Is Seidl's plan optimal for two electrons with a softened Coulomb repulsion?

On a continuous line, the unit cells from x = 0 to 6 have constant densities ρ = A 0.2, B 0.3, C 0.5, D 0.3, E 0.5, F 0.2. Pairs at distance d repel with w = 1/√(d² + 16). V is the least mean repulsion of any plan, a joint distribution of the 2 positions with density ρ.

Bounds on V are rounded outwards (lower ones down, upper ones up), and percentages come from the printed numbers. Numbers after “at least” are rounded down, and those after “within” up, as is the constant κ.

With ∫xρ = 6.2 and ∫x²ρ ≈ 23.87, the mean d² of a pair is at most 2(23.87 − 38.44/2) = 9.30, which would need a fixed centre of mass. As w is falling and convex in d², V ≥ 0.198.

The running totals of ρ are 0.2, 0.5, 1, 1.3, 1.8, 2. Seidl's plan puts particles where they reach t and t + 1, for t uniform in (0, 1), moving linearly through
t | positions | repulsion, at the unrounded positions
0 | 0, 3 | 0.200
0.2 | 1, 3.67 | 0.208
0.3 | 1.33, 4 | 0.208
0.5 | 2, 4.4 | 0.214
0.8 | 2.6, 5 | 0.214
1 | 3, 6 | 0.200
Integrating over t gives V ≤ 0.20959539. The plan would be optimal if w were convex in d, but w is concave below d ≈ 2.83. The tangent at d = 5.09 stays under w down to 0, and using it on that stretch makes w convex and gives V ≥ 0.20118892. The two differ because neighbours come within 2.40.

A plan on cell centres becomes a continuous one, with the same distances, when all particles slide together across their cells. This one gives V ≤ 0.20812:
probability | cells | d | repulsion, rounded
0.2 | AE | 4 | 0.17678
0.3 | BE | 3 | 0.20000
0.3 | CD | 1 | 0.24254
0.2 | CF | 3 | 0.20000

For a lower bound, take any plan and round each coordinate up or down at random, independently and without bias, to a mesh of spacing h. That adds a variance of h²/6 on average, so if w″ ≤ κ the repulsion rises by at most κh²/6 for each pair. Here w″ peaks at d² = 24, and κ = 0.00317 suffices. Whatever the plan, each cell's weight goes equally to its ends, giving node occupations m. So for any potential u on the nodes, the rounded plan costs at least the mesh bound, Σmu + min(repulsion − Σu), minimized over all their configurations. For h = 1, with an optimal u rounded:
x = 0, 1, 2, 3, 4, 5, 6: m = 0.1, 0.25, 0.4, 0.4, 0.4, 0.35, 0.1; u = 0, 0.02322, 0.04645, 0.06576, 0.05829, 0.03507, 0.01185
Rounded down, Σmu is 0.087464 and the minimum is 0.118476, with particles at 2 and 6.

Finer meshes, with upper bounds from sliding plans across cells of side h (the best of which stands for V in gap/V), give
h | nodes | mesh bound | κh²/6, rounded up | V ≥ | V ≤ | gap/V | time
1 | 7 | 0.20594 | 0.00053 | 0.20541 | 0.20812 | 1.3% | 0.01 s
1/2 | 13 | 0.20672 | 0.00014 | 0.20658 | 0.20729 | 0.34% | 0.01 s
1/4 | 25 | 0.206904 | 0.000034 | 0.206870 | 0.207058 | 0.091% | 0.01 s
1/8 | 49 | 0.206952 | 0.000009 | 0.206943 | 0.206993 | 0.024% | 0.02 s
1/16 | 97 | 0.2069662 | 0.0000021 | 0.2069641 | 0.2069754 | 0.0055% | 0.03 s
1/32 | 193 | 0.20696914 | 0.00000052 | 0.20696862 | 0.20697153 | 0.0014% | 0.08 s

In the finest mesh plan, particles come as close as 0.031, and the centre of mass has variance 0.23, against 0.62 in Seidl's. A particle's mean distance to its nearest neighbour, by its cell, is (uncertified)
cell | A | B | C | D | E | F
Seidl's plan | 2.83 | 2.58 | 2.52 | 2.78 | 2.45 | 2.70
mesh plan | 3.78 | 3.29 | 1.71 | 0.80 | 3.37 | 3.39

The best of these bounds are 0.20696862 ≤ V ≤ 0.20697153, so Seidl's plan is too high by at least 1.2%. Changing the range in w = 1/√(d² + s), and taking the better of the mesh h = 1/16 and the bounds from Seidl's plan:
s | V ≥ | V ≤ | Seidl's plan | which is
1 | 0.3602 | 0.3603 | 0.3603 | optimal, as the tangent at d = 1.28 leaves w unchanged at all its distances
6.25 | 0.276813 | 0.276841 | 0.277455 | too high by at least 0.22%
42.25 | 0.14085 | 0.14086 | 0.14282 | too high by at least 1.3%
144 | 0.080881 | 0.080883 | 0.081436 | too high by at least 0.68%